Exactly solvable pieces for the spin-1/2 Heisenberg model on a modulated face-centred cubic lattice, J = (1, 1/3, 3/4, 1)

Spins 1/2 sit on an infinite face-centred cubic lattice with a periodic pattern of couplings. Its 3D cell has two sites (A, B), and B(0,1,0) is B shifted by (0,1,0) cells. Each cell's twelve bonds form four symmetry classes:
class 1, J₁ = 1: A–B, A–B(0,1,0), A–B(−1,1,0) (making sheets)
class 2, J₂ = 1/3: B–B(1,0,0), B–B(0,1,0), B–B(1,−1,0) (making sheets)
class 3, J₃ = 3/4: A–B(0,0,1), A–B(1,0,1), A–B(0,1,1) (making sheets)
class 4, J₄ = 1: A–A(1,0,0), A–A(0,1,0), A–A(1,−1,0) (making sheets)
H = Σ J Sᵢ·Sⱼ counts each bond once, with ħ = 1. Bound the ground-state energy per site, e.

Decimal bounds are rounded outwards (lower ones down, upper ones up). Gaps and percentages come from the printed numbers.

Let cₖ be the mean of ⟨S·S⟩ over class k. The classes have 3/2, 3/2, 3/2 and 3/2 bonds per site, so e = (3/2)c₁ + (1/2)c₂ + (9/8)c₃ + (3/2)c₄. An operator inequality on a small piece, averaged over its symmetry copies, constrains c₁, c₂, c₃ and c₄ in any state. Minimizing e under such constraints gives a lower bound. A piece's sites are numbered as listed, and a sum of spins shares its letter with its quantum number.

Single bonds allow −3/4 ≤ c₁, c₂, c₃, c₄ ≤ 1/4, so e ≥ −111/32, with the optimum c = (−3/4, −3/4, −3/4, −3/4).

Stars.
(a) On the six-arm star {A, B, B(0,1,0), B(0,0,1), B(−1,1,0), B(1,0,1), B(0,1,1)}, K = S₂+…+S₇ and T = S₁+K give S₁·K = (1/2)T(T+1) − (1/2)K(K+1) − 3/8, with minimum −2 at (K, T) = (3, 5/2) (next −3/2 at (2, 3/2), then −1 at (1, 1/2)). Its bonds 1–2, 1–3, 1–5 (class 1) and 1–4, 1–6, 1–7 (class 3) give 3c₁ + 3c₃ ≥ −2, which the last optimum's −9/2 violates.
(b) On the nine-arm star {A, B, A(1,0,0), A(−1,0,0), A(0,1,0), A(0,−1,0), B(0,1,0), A(1,−1,0), A(−1,1,0), B(−1,1,0)}, K = S₂+…+S₁₀ and T = S₁+K give S₁·K = (1/2)T(T+1) − (1/2)K(K+1) − 3/8, with minimum −11/4 at (K, T) = (9/2, 4) (next −9/4 at (7/2, 3), then −7/4 at (5/2, 2)). Its bonds 1–2, 1–7, 1–10 (class 1) and 1–3, 1–4, 1–5, 1–6, 1–8, 1–9 (class 4) give 3c₁ + 6c₄ ≥ −11/4, which the last optimum's −27/4 violates.
(c) The nine-arm star {B, A, A(0,−1,0), B(1,0,0), B(−1,0,0), B(0,1,0), B(0,−1,0), A(1,−1,0), B(1,−1,0), B(−1,1,0)} has the levels of (b). Its bonds 1–2, 1–3, 1–8 (class 1) and 1–4, 1–5, 1–6, 1–7, 1–9, 1–10 (class 2) give 3c₁ + 6c₂ ≥ −11/4, which the last optimum's −27/4 violates.
(d) On the twelve-arm star {A, B, A(1,0,0), A(−1,0,0), A(0,1,0), A(0,−1,0), B(0,1,0), B(0,0,1), A(1,−1,0), A(−1,1,0), B(−1,1,0), B(1,0,1), B(0,1,1)}, K = S₂+…+S₁₃ and T = S₁+K give S₁·K = (1/2)T(T+1) − (1/2)K(K+1) − 3/8, with minimum −7/2 at (K, T) = (6, 11/2) (next −3 at (5, 9/2), then −5/2 at (4, 7/2)). Its three class-1, three class-3 and six class-4 bonds give 3c₁ + 3c₃ + 6c₄ ≥ −7/2, which the last optimum's −9 violates.
By (a), (b), (c) and (d), e = (1/6)(3c₁ + 3c₃) + (1/24)(3c₁ + 6c₄) + (1/12)(3c₁ + 6c₂) + (5/24)(3c₁ + 3c₃ + 6c₄) ≥ −1/3 − 11/96 − 11/48 − 35/48 = −45/32, now at c = (−5/12, −1/4, −1/4, −1/4).

Simplices.
(e) On the triangle {B, B(1,0,0), B(1,−1,0)}, T = S₁+S₂+S₃ gives S₁·S₂ + S₁·S₃ + S₂·S₃ = (1/2)T(T+1) − 9/8, with minimum −3/4 at T = 1/2 (next 3/4 at 3/2). Its three bonds of class 2 give 3c₂ ≥ −3/4, which the last optimum's −3/4 just meets.
(f) The triangle {A, A(0,−1,0), B(0,0,1)} has the levels of (e). Its bonds 1–3, 2–3 (class 3) and 1–2 (class 4) give 2c₃ + c₄ ≥ −3/4, which the last optimum's −3/4 just meets.
(g) The triangle {A, A(1,0,0), A(1,−1,0)} has the levels of (e). Its three bonds of class 4 give 3c₄ ≥ −3/4, which the last optimum's −3/4 just meets.
(h) The triangle {A, B, A(0,−1,0)} has the levels of (e). Its bonds 1–2, 2–3 (class 1) and 1–3 (class 4) give 2c₁ + c₄ ≥ −3/4, which the last optimum's −13/12 violates.
By (e), (f), (g) and (h), e = (1/6)(3c₂) + (9/16)(2c₃ + c₄) + (1/16)(3c₄) + (3/4)(2c₁ + c₄) ≥ −1/8 − 27/64 − 3/64 − 9/16 = −37/32, now at c = (−1/4, −1/4, −1/4, −1/4).

Complete multipartite pieces gain nothing, as c = (−1/4, −1/4, −1/4, −1/4) still satisfies all 25 inequalities kept for these pieces, which aren't listed here.

Pieces with weighted inner bonds.
(i) On the 6-site piece {A, B, A(0,−1,0), A(1,−1,0), B(0,1,0), B(−1,1,0)}, K = S₁+S₂, L = S₅+S₆, M = S₃+S₄+L and T = K+M give K·M + S₅·S₆ + 2S₁·S₂ = (1/2)T(T+1) − (1/2)M(M+1) + (1/2)L(L+1) + (1/2)K(K+1) − 9/4, with minimum −9/4 at (K, L, M, T) = (0, 0, 0, 0), (0, 0, 1, 1), (1, 0, 1, 0) and (1, 1, 2, 1) (next −5/4). Its bonds 1–2, 1–5, 1–6, 2–3, 2–4 (class 1), 2–5, 2–6, 5–6 (class 2) and 1–3, 1–4 (class 4), counted with their weights, give 6c₁ + 3c₂ + 2c₄ ≥ −9/4, which the last optimum's −11/4 violates.
(j) On the three-triangle windmill {A, A(1,0,0), A(0,1,0), A(−1,0,0), A(−1,1,0), A(0,−1,0), A(1,−1,0)}, K = S₂+S₃, L = S₄+S₅, M = S₆+S₇, N = K+L+M and T = S₁+N give 2S₁·N + S₆·S₇ + S₄·S₅ + S₂·S₃ = T(T+1) − N(N+1) + (1/2)M(M+1) + (1/2)L(L+1) + (1/2)K(K+1) − 3, with minimum −13/4 at (K, L, M, N, T) = (0, 0, 1, 1, 1/2), (0, 1, 1, 2, 3/2) and (1, 1, 1, 3, 5/2) (next −9/4), up to swapping like groups of sites. Its nine bonds of class 4, counted with their weights, give 15c₄ ≥ −13/4, which the last optimum's −15/4 violates.
(k) On the 7-site piece {A, B, B(0,1,0), B(−1,1,0), B(0,0,1), B(1,0,1), B(0,1,1)}, K = S₂+S₃+S₄, L = S₅+S₆+S₇, M = K+L and T = S₁+M give 3S₁·M + S₅·S₆ + S₅·S₇ + S₆·S₇ + S₂·S₃ + S₂·S₄ + S₃·S₄ = (3/2)T(T+1) − (3/2)M(M+1) + (1/2)L(L+1) + (1/2)K(K+1) − 27/8, with minimum −9/2 at (K, L, M, T) = (1/2, 1/2, 1, 1/2), (1/2, 3/2, 2, 3/2) and (3/2, 3/2, 3, 5/2) (next −3 at (1/2, 3/2, 1, 1/2) and (3/2, 3/2, 2, 3/2)), up to swapping like groups of sites. Its three class-1, six class-2 and three class-3 bonds, counted with their weights, give 9c₁ + 6c₂ + 9c₃ ≥ −9/2, which the last optimum's −6 violates.
(l) The 7-site piece {B, A, A(0,−1,0), A(1,−1,0), A(0,0,−1), A(−1,0,−1), A(0,−1,−1)} has the levels of (k). Its three class-1, three class-3 and six class-4 bonds, counted with their weights, give 9c₁ + 9c₃ + 6c₄ ≥ −9/2, which the last optimum's −6 violates.
By (i), (j), (k) and (l), e = (1/16)(6c₁ + 3c₂ + 2c₄) + (1/16)(15c₄) + (5/96)(9c₁ + 6c₂ + 9c₃) + (7/96)(9c₁ + 9c₃ + 6c₄) ≥ −9/64 − 13/64 − 15/64 − 21/64 = −29/32, now at c = (−7/36, −13/60, −29/180, −13/60).

Trial states give upper bounds.
Point the spins in a plane, with A at 0°, B at 105°, and turn them by 90°, 165° and 345° per cell along the three axes. Then c₁ = (1/12)cos 90° + (1/12)cos 105° + (1/12)cos 180°, c₂ = (1/12)cos 75° + (1/12)cos 90° + (1/12)cos 165°, c₃ = (1/12)cos 90° + (1/12)cos 105° + (1/12)cos 180° and c₄ = (1/12)cos 75° + (1/12)cos 90° + (1/12)cos 165°, so e ≤ −0.3932.
Put B down and A up, reversing with each step along the first axis. Then 2 of 3, 2 of 3, 2 of 3 and 2 of 3 bonds are antiparallel, so c = (−1/12, −1/12, −1/12, −1/12) and e ≤ −37/96 < −0.3854.
On each antiparallel bond of class 1, 3 or 4, with i up and j down, now apply exp(−2iθ SˣᵢSʸⱼ), and write s = sin θ, u = cos θ. These gates commute, and a partner of spin S shortens a site's mean spin by u^(2S). Summing 2S over a site's partners gives m = 8 (A) and 4 (B). With g = uᵐ⁻¹, a gated bond's ⟨S·S⟩ is multiplied by gᵢgⱼ + s(gᵢ + gⱼ), and any other's by u^(2S) for each partner that its ends don't share:
  c₁ = (1/12)u⁸ − (1/6)u¹⁰ − (1/6)su³ − (1/6)su⁷
  c₂ = (1/12)u⁴ − (1/6)u⁸
  c₃ = (1/12)u⁸ − (1/6)u¹⁰ − (1/6)su³ − (1/6)su⁷
  c₄ = (1/12)u⁸ − (1/6)u¹⁴ − (1/3)su⁷
At s = 0.21, c ≈ (−0.12604, −0.06301, −0.12604, −0.11175) and e ≤ −0.5299.
Or isolate the bond {A, B}, repeated in every cell. Rotation-averaged ground states make all other bonds vanish. So e ≤ (−3/4)/2 = −3/8 = −0.375.

Each row keeps the pieces above it, except in the last column. Gaps run from the exact fractions above to the −0.5299 of the gated state, relative to its magnitude.
pieces added | inequalities kept for these pieces (the strongest for each left side) | e ≥ | gap | e ≥ from these and single bonds
single bonds | 8 | −3.4688 | 555% | −3.4688
stars | 37 | −1.4063 | 165% | −1.4063
simplices | 10 | −1.1563 | 118% | −1.1563
complete multipartite pieces | 25 | −1.1563 | 118% | −1.3125
pieces with weighted inner bonds | 502 | −0.9063 | 71% | −0.9063
The last column also rests on:
  2c₁ + 2c₃ ≥ −2, from equal weights on the square {A, A(1,0,0), B(0,1,0), B(1,0,1)} (opposite corners first)
  c₂ + 4c₃ + 3c₄ ≥ −2, from equal weights on the square pyramid {A, A(1,0,0), B(0,1,1), A(0,1,0), B(1,0,1)}
  4c₁ + c₂ + 3c₄ ≥ −2, from equal weights on the square pyramid {A(1,−1,0), A, B(1,0,0), B, A(1,0,0)}
  for complete multipartite pieces, e = (5/32)(2c₁ + 2c₃) + (13/64)(c₂ + 4c₃ + 3c₄) + (19/64)(4c₁ + c₂ + 3c₄) ≥ −5/16 − 13/32 − 19/32 = −21/16
Of the inequalities kept in all rows together, 559 aren't printed above, as no bound in the table needs them.

So −0.9063 ≤ e ≤ −0.5299. The gated state leaves slack 1.0812 in (i), 1.5738 in (j), 1.8532 in (k) and 1.5608 in (l). Multiplied by 1/16, 1/16, 5/96 and 7/96, that is 18%, 26%, 26% and 30% of the gap of 0.3764. With e ≤ −0.5299, single bonds and the lettered inequalities force −0.457 ≤ c₁ ≤ 0.147; c₂ ≥ −0.250; −0.409 ≤ c₃ ≤ 0.206; −0.217 ≤ c₄ ≤ 0.164.

Varying J₂ alone also uses:
  7c₁ + 10c₄ ≥ −15/4, from weights 3 (4–5) and 2 (1–2, 1–3, 1–4, 1–5, 2–3, 2–4, 2–5) on the 5-site piece {A, A(1,0,0), A(1,−1,0), A(0,1,0), B(0,1,0)}
  7c₁ + 2c₂ + 2c₄ ≥ −9/4, from weights 3 (1–2) and 1 (1–3, 1–4, 1–5, 1–6, 2–3, 2–4, 2–5, 2–6) on the 6-site piece {A, B, A(0,−1,0), B(0,1,0), A(1,−1,0), B(−1,1,0)}
  6c₁ + 2c₂ + 3c₄ ≥ −9/4, from weights 2 (1–2) and 1 (1–3, 1–4, 1–5, 1–6, 2–3, 2–4, 2–5, 2–6, 5–6) on the 6-site piece {A, B, B(0,1,0), B(−1,1,0), A(0,−1,0), A(1,−1,0)}
  15c₂ ≥ −13/4, from weights 2 (1–2, 1–3, 1–4, 1–5, 1–6, 1–7) and 1 (2–3, 4–5, 6–7) on the three-triangle windmill {B, B(1,0,0), B(0,1,0), B(−1,0,0), B(−1,1,0), B(0,−1,0), B(1,−1,0)}
The bound is then a broken line:
J₂ | optimal c | e ≥
0 to 1/14 | (−19/84, −7/60, −163/1260, −13/60) | −907/1120 − (7/40)J₂
1/14 to 1/12 | (−13/60, −3/20, −5/36, −13/60) | −129/160 − (9/40)J₂
1/12 to 2 | (−7/36, −13/60, −29/180, −13/60) | −383/480 − (13/40)J₂